Rabi model with a Stark term and a Kerr term: which of two sectors lies lower

A doublet (σz = ±1, σ₊ = σ₋† = |↑⟩⟨↓|) couples to an untruncated oscillator a. In units of a's quantum,
H = a†a + 2.5σz − 0.25σz a†a + 0.2a†²a² + 0.6(a + a†)(σ₊ + σ₋).
E₁ is the lowest energy among the states that H connects to |0,↓⟩ (no quanta), and E₂ the same for |0,↑⟩. Enclose E₂ − E₁.

Bounds are rounded outwards (lower ones down, upper ones up), and pivots are rounded down. Gaps come from the printed numbers.

First sector. aσ₊ annihilates |0,↓⟩, and a†σ₊ and a†σ₋ alternately generate |0,↓⟩, |1,↑⟩, |2,↓⟩, |3,↑⟩, |4,↓⟩, …. In this chain d(n) = ⟨n|H|n⟩ and β(n) = ⟨n−1|H|n⟩², counting sites from 0.
|2j,↓⟩: d(2j) = 2j − 2.5 + 0.25(2j) + 0.2(2j)(2j−1) = 0.8j² + 2.1j − 2.5, β(2j) = 0.36(2j).
|2j+1,↑⟩: d(2j+1) = (2j+1) + 2.5 − 0.25(2j+1) + 0.2(2j+1)(2j) = 0.8j² + 1.9j + 3.25, β(2j+1) = 0.36(2j+1).
Thus d = −2.5, 3.25, 0.4, 5.95, 4.9, 10.25, 11, 16.15, … and β = 0, 0.36, 0.72, 1.08, 1.44, 1.8, 2.16, 2.52, ….

Second sector. aσ₋ annihilates |0,↑⟩, and a†σ₋ and a†σ₊ alternately generate |0,↑⟩, |1,↓⟩, |2,↑⟩, |3,↓⟩, |4,↑⟩, ….
|2j,↑⟩: d(2j) = 2j + 2.5 − 0.25(2j) + 0.2(2j)(2j−1) = 0.8j² + 1.1j + 2.5, β(2j) = 0.36(2j).
|2j+1,↓⟩: d(2j+1) = (2j+1) − 2.5 + 0.25(2j+1) + 0.2(2j+1)(2j) = 0.8j² + 2.9j − 1.25, β(2j+1) = 0.36(2j+1).
Thus d = 2.5, −1.25, 4.4, 2.45, 7.9, 7.75, 13, 14.65, … and β = 0, 0.36, 0.72, 1.08, 1.44, 1.8, 2.16, 2.52, ….

In the first sector, ψ = (50, −5, 2) has Σψ² = 2529 and Σdψ² = −6250 + 81.25 + 1.6 = −6167.15, and the links subtract 2(250√0.36 + 10√0.72) ≥ 316.9, so ⟨H⟩ ≤ (−6167.15 − 316.9)/2529 ≤ −2.563. For any weight q > 0, a link can lower the energy by at most qψ(n)² + (β/q)ψ(n−1)², by a completed square. So H ≥ diag R, with R(n) = d(n) − q(n) − β(n+1)/q(n+1) and q(0) = 0. In the second sector, q(2j) = 1.2(2j) and q(2j+1) = 1.2(2j+1) give
R(2j) = 0.8j² + 1.1j + 2.5 − 1.2(2j) − 0.3 = 0.8j² − 1.3j + 2.2,
R(2j+1) = 0.8j² + 2.9j − 1.25 − 1.2(2j+1) − 0.3 = 0.8j² + 0.5j − 2.75.
Beyond site 3, R(n) ≥ R(5) = 1.45 ≥ x = −1.471, so there the pivots of H − x, eliminated inwards by p(n) = d(n) − x − β(n+1)/p(n+1), are at least q(n). From q(4) = 4.8, rounding down:
p(3): 3.921 − 1.44/4.8 → 3.621
p(2): 5.871 − 1.08/3.621 → 5.572
p(1): 0.221 − 0.72/5.572 → 0.091
p(0): 3.971 − 0.36/0.091 → 0.014
All are positive, so E₂ ≥ −1.471 > −2.563 ≥ E₁.

Conversely, for E₂, ψ = (3, −20, 3, −1) has Σψ² = 419 and Σdψ² = 22.5 − 500 + 39.6 + 2.45 = −435.45, and the links subtract 2(60√0.36 + 60√0.72 + 3√1.08) ≥ 180.05, so ⟨H⟩ ≤ (−435.45 − 180.05)/419 ≤ −1.468. For E₁, q(2j) = 1.25(2j) and q(2j+1) = 2.5(2j+1) give
R(2j) = 0.8j² + 2.1j − 2.5 − 1.25(2j) − 0.144 = 0.8j² − 0.4j − 2.644,
R(2j+1) = 0.8j² + 1.9j + 3.25 − 2.5(2j+1) − 0.288 = 0.8j² − 3.1j + 0.462.
Beyond site 3, R(n) ≥ R(5) = −2.538 ≥ x = −2.566, and from q(4) = 5:
p(3): 8.516 − 1.44/5 → 8.228
p(2): 2.966 − 1.08/8.228 → 2.834
p(1): 5.816 − 0.72/2.834 → 5.561
p(0): 0.066 − 0.36/5.561 → 0.001
Hence 1.092 ≤ E₂ − E₁ ≤ −1.468 + 2.566 = 1.098.

With more digits, and the two gaps' sum relative to the splitting of about 1.10:
last site kept | E₁ | E₂ | both gaps/splitting | decided | time
1 | [−2.5652, −2.5619] | [−1.64, −1.34] | 0.28 | yes | 7 ms
2 | [−2.56476, −2.56461] | [−1.4700, −1.4636] | 0.0060 | yes | 7 ms
3 | [−2.5647409, −2.5647362] | [−1.46991, −1.46940] | 4.7e-4 | yes | 7 ms
4 | [−2.564739327, −2.564739265] | [−1.4696624, −1.4696538] | 7.9e-6 | yes | 7 ms
So 1.0950768 ≤ E₂ − E₁ ≤ 1.0950856 from the last row, against 1.25 without the coupling. The last row's upper states have ⟨a†a⟩ ≈ 0.0136 and ⟨σz⟩ ≈ −0.977, against ⟨a†a⟩ ≈ 1.00 and ⟨σz⟩ ≈ −0.912 (uncertified).

With the couplings scaled by λ:
λ | E₂ − E₁
0.25 | [1.23, 1.24]
0.5 | [1.21, 1.22]
0.75 | [1.16, 1.17]
1 | [1.09, 1.10]
1.25 | [1.01, 1.02]
1.5 | [0.916, 0.917]
2 | [0.693, 0.694]